A Schur complement for the quantum Fredrickson–Andersen model on a square

The bonds ⟨ij⟩ are 1–2, 1–4, 2–3, 3–4. Each site is 0 or 1 (excited, at energy δ), and at least one is excited. A site flips with amplitude −g times its number of excited neighbours. Enclose the lowest eigenvalue E₀ for
  (a) g = 1; δ = −4
  (b) g = 1; δ = 4
  (c) g = 1; δ = 8

Bounds, including intermediate ones, are rounded outwards (lower ones down, upper ones up). Percentages come from the rounded numbers as printed.

(a) No off-diagonal element is positive, so by Perron–Frobenius some ground state is nonnegative and has every symmetry. Up to the site permutations (1 2 3 4) and (1 3), the amplitudes (with their weights) are ψ₁ on 1000 (4), ψ₂ on 1100 (4), ψ₃ on 1010 (2), ψ₄ on 1110 (4), ψ₅ on 1111 (1). The weight w counts the configurations that share an amplitude. H is symmetric for the squared norm Σ wψ², and ⟨H⟩ = Σ wψ(Hψ)/Σ wψ². On the amplitudes, H acts as
  (Hψ)₁ = −4ψ₁ − 2ψ₂
  (Hψ)₂ = −2ψ₁ − 8ψ₂ − 2ψ₄
  (Hψ)₃ = −8ψ₃ − 4ψ₄
  (Hψ)₄ = −2ψ₂ − 2ψ₃ − 12ψ₄ − 2ψ₅
  (Hψ)₅ = −8ψ₄ − 16ψ₅

Single out ψ₅, which has the lowest diagonal entry. Call its index a, and write Hₐₖ for the coefficient of ψₖ in (Hψ)ₐ. The block Q of the other amplitudes has no positive off-diagonal element. So for any positive vector u, it exceeds the diagonal matrix of the ratios dₖ = (Qu)ₖ/uₖ by a sum of squares. Eliminating those amplitudes then proves H ≥ E, if E is below every dₖ and Σₖ HₐₖHₖₐ/(dₖ − E) ≤ Hₐₐ − E. With u = (1, …, 1) the ratios are −6, −12, −12, −16, and E = −20.02 passes:
  16/(−16 + 20.02) ≤ 3.9801 ≤ −16 + 20.02 = 4.02.

With u = (1, 1, 2, 4) the ratios are −6, −18, −16, −27/2, and E = −18.95 passes:
  16/(−27/2 + 18.95) ≤ 2.9358 ≤ −16 + 18.95 = 2.95.

For an upper bound, ψ = (0, 1, 2, 5, 14) has Hψ = (−2, −18, −36, −94, −264) and ⟨H⟩ = (−72 − 144 − 1880 − 3696)/(4 + 8 + 100 + 196) = −1448/77 ≤ −18.8051. Second-order perturbation theory, Hₐₐ − Σₖ HₐₖHₖₐ/(Hₖₖ − Hₐₐ), gives −16 − 4 = −20, provably too low.

Hence −18.95 ≤ E₀ ≤ −18.8051, a gap of 5.2% of the trial energy's depth below the best unsymmetrized configuration (at −16). Numerically (uncertified) E₀ ≈ −18.8111, so the lower bound has 96% of the slack.

(b) Now
  (Hψ)₁ = 4ψ₁ − 2ψ₂
  (Hψ)₂ = −2ψ₁ + 8ψ₂ − 2ψ₄
  (Hψ)₃ = 8ψ₃ − 4ψ₄
  (Hψ)₄ = −2ψ₂ − 2ψ₃ + 12ψ₄ − 2ψ₅
  (Hψ)₅ = −8ψ₄ + 16ψ₅

Single out ψ₁. With u = (1, …, 1) the ratios are 6, 4, 6, 8, and E = 2.76 passes:
  4/(6 − 2.76) ≤ 1.2346 ≤ 4 − 2.76 = 1.24.

With u = (2, 1, 1, 1) the ratios are 7, 4, 4, 8, and E = 3 passes:
  4/(7 − 3) ≤ 1.0000 ≤ 4 − 3 = 1.

For an upper bound, ψ = (19, 9, 2, 3, 2) has Hψ = (58, 28, 4, 10, 8) and ⟨H⟩ = (4408 + 1008 + 16 + 120 + 16)/(1444 + 324 + 8 + 36 + 4) = 696/227 ≤ 3.0661. Second-order perturbation theory gives 4 − 1 = 3, within the bounds.

Hence 3 ≤ E₀ ≤ 3.0661, a gap of 7.1% of the trial energy's depth below the best unsymmetrized configuration (at 4). Numerically E₀ ≈ 3.0648, so the lower bound has 98% of the slack.

(c) Now
  (Hψ)₁ = 8ψ₁ − 2ψ₂
  (Hψ)₂ = −2ψ₁ + 16ψ₂ − 2ψ₄
  (Hψ)₃ = 16ψ₃ − 4ψ₄
  (Hψ)₄ = −2ψ₂ − 2ψ₃ + 24ψ₄ − 2ψ₅
  (Hψ)₅ = −8ψ₄ + 32ψ₅

Single out ψ₁. With u = (1, …, 1) the ratios are 14, 12, 18, 24, and E = 7.39 passes:
  4/(14 − 7.39) ≤ 0.6052 ≤ 8 − 7.39 = 0.61.

With u = (3, 1, 1, 1) the ratios are 46/3, 12, 14, 24, and E = 7.49 passes:
  4/(46/3 − 7.49) ≤ 0.5100 ≤ 8 − 7.49 = 0.51.

For an upper bound, ψ = (28, 7, 0, 1, 0) has Hψ = (210, 54, −4, 10, −8) and ⟨H⟩ = (23520 + 1512 + 40)/(3136 + 196 + 4) = 3134/417 ≤ 7.5156. Second-order perturbation theory gives 8 − 1/2 = 7.5, within the bounds.

Hence 7.49 ≤ E₀ ≤ 7.5156, a gap of 5.3% of the trial energy's depth below the best unsymmetrized configuration (at 8). Numerically E₀ ≈ 7.5133, so the lower bound has 91% of the slack.